Necessary and sufficient conditions for the finite-range well √r (1 − r²) to bind

In the continuum in three dimensions, H = −∇² − g v(r) (ħ = 1, mass ½), with v(r) = √r (1 − r²) for r < 1 and v = 0 beyond. For angular momenta ℓ = 0, 1, 2, 4, 6, 7 and 15, bound the coupling at which the first bound state appears.

Bounds and their coefficients are rounded outwards (lower bounds down, sufficient couplings up). The table of lower bounds and the errors come from the printed numbers.

With t = ln r and λ = ℓ + ½, a sector binds exactly when some w(t), which stands for √r times the radial function, has ∫(w′² + λ²w²) dt < g∫q w² dt, where q = r²v. Hölder's inequality and the sharp Sobolev inequality on the line then require g^p I(p) ≥ C(2λ)^(2p−1), with I(p) = ∫q^p dt and C = p^p Γ(p)²/((p − 1)^(p−1) Γ(2p)) (Glaser–Martin–Grosse–Thirring). p = 1 is Bargmann's condition.

I(1) = ∫₀¹ [r^(3/2) − r^(7/2)] dr = 2/5 − 2/9 = 8/45 ≈ 0.177778, so g ≥ 45λ/4
I(5/4) ≈ 0.105790, so g ≥ 15.552λ^(6/5)
I(3/2) ≈ 0.0646849, so g ≥ 15.848λ^(4/3)
I(2) = ∫₀¹ [r⁴ − 2r⁶ + r⁸] dr = 1/5 − 2/7 + 1/9 = 8/315 ≈ 0.0253968, so g ≥ 14.491λ^(3/2)
I(3) = ∫₀¹ [r^(13/2) − 3r^(17/2) + 3r^(21/2) − r^(25/2)] dr = 2/15 − 6/19 + 6/23 − 2/27 = 256/58995 ≈ 0.00433935, so g ≥ 11.838λ^(5/3)
I(4) = ∫₀¹ [r⁹ − 4r¹¹ + 6r¹³ − 4r¹⁵ + r¹⁷] dr = 1/10 − 1/3 + 3/7 − 1/4 + 1/18 = 1/1260 ≈ 0.000793651, so g ≥ 10.223λ^(7/4)
I(6) = ∫₀¹ [r¹⁴ − 6r¹⁶ + 15r¹⁸ − 20r²⁰ + 15r²² − 6r²⁴ + r²⁶] dr = 1/15 − 6/17 + 15/19 − 20/21 + 15/23 − 6/25 + 1/27 = 1024/35102025 ≈ 0.0000291721, so g ≥ 8.5036λ^(11/6)
p → ∞ is Hardy's bound. q peaks at r ≈ 0.745, where dq/dr = r^(3/2) (5 − 9r²)/2 vanishes, and q ≤ 0.21318 gives g ≥ 4.6908λ².

The resulting lower bounds on g are:
ℓ | p = 1 | 5/4 | 3/2 | 2 | 3 | 4 | 6 | ∞
0 | 5.62 | 6.76 | 6.28 | 5.12 | 3.72 | 3.03 | 2.38 | 1.17
1 | 16.8 | 25.2 | 27.2 | 26.6 | 23.2 | 20.7 | 17.8 | 10.5
2 | 28.1 | 46.6 | 53.7 | 57.2 | 54.5 | 50.8 | 45.6 | 29.3
4 | 50.6 | 94.5 | 117 | 138 | 145.1 | 142.1 | 134 | 94.9
6 | 73.1 | 146 | 192 | 240 | 267.9 | 270.5 | 262 | 198
7 | 84.3 | 174 | 232 | 297 | 340 | 347.4 | 341 | 263
15 | 174 | 417 | 612 | 884 | 1140 | 1237 | 1293 | 1126

Martin's s-wave condition is g² ∫v dr ∫r²v dr ≥ 1. Here ∫v dr = 2/3 − 2/7 = 8/21 ≈ 0.380952 and ∫r²v dr = 2/7 − 2/11 = 8/77 ≈ 0.103896, so g ≥ 5.02.

Any trial w gives a sufficient coupling, the left side's integral over the right's. Calogero's has a kink at r = R, and the Sobolev optimizers are smooth.
ℓ = 0: √min(r/R, R/r) with R = 0.63 gives 1/0.13298, or 7.52. √sech(ln(r/0.57)) gives (3π/8)/0.164423, or 7.17.
ℓ = 1: min(r/R, R/r)^(3/2) with R = 0.66 gives 3/0.087667, or 34.3. √sech(3 ln(r/0.63)) gives (9π/8)/0.124108, or 28.48.
ℓ = 2: min(r/R, R/r)^(5/2) with R = 0.68 gives 5/0.064802, or 77.2. sech(5 ln(r/0.64)/2) gives (20/3)/0.112261, or 59.39.
ℓ = 4: min(r/R, R/r)^(9/2) with R = 0.71 gives 9/0.041975, or 215. sech²(9 ln(r/0.66)/4) gives (72/5)/0.0962425, or 149.7.
ℓ = 6: min(r/R, R/r)^(13/2) with R = 0.72 gives 13/0.030728, or 424. sech³(13 ln(r/0.68)/6) gives (832/35)/0.0857234, or 277.4.
ℓ = 7: min(r/R, R/r)^(15/2) with R = 0.72 gives 15/0.027025, or 556. sech³(5 ln(r/0.69)/2) gives (192/7)/0.0774485, or 354.2.
ℓ = 15: min(r/R, R/r)^(31/2) with R = 0.74 gives 31/0.013590, or 2282. sech⁵(31 ln(r/0.72)/10) gives (15872/231)/0.0523879, or 1311.6.

A validated node count gives the true thresholds, and relative errors are measured from the middle of its interval. The table has them for the better upper bound and for the best finite p above. Its last columns share out the latter's loss, unless that is negligible, between the two inequalities, in the true state (uncertified).
ℓ | between | upper bound's error | p | its error | Hölder's share | Sobolev's
0 | 6.932 and 6.933 | 3.4% | 5/4 | 2.5% | 88% | 12%
1 | 28.220 and 28.221 | 0.92% | 3/2 | 3.6% | 81% | 19%
2 | 59.000 and 59.001 | 0.66% | 2 | 3.1% | 83% | 17%
4 | 148.48 and 148.49 | 0.82% | 3 | 2.3% | 77% | 23%
6 | 275.07 and 275.08 | 0.85% | 4 | 1.7% | 72% | 28%
7 | 352.29 and 352.30 | 0.54% | 4 | 1.4% | 74% | 26%
15 | 1305.91 and 1305.92 | 0.44% | 6 | 0.99% | 67% | 33%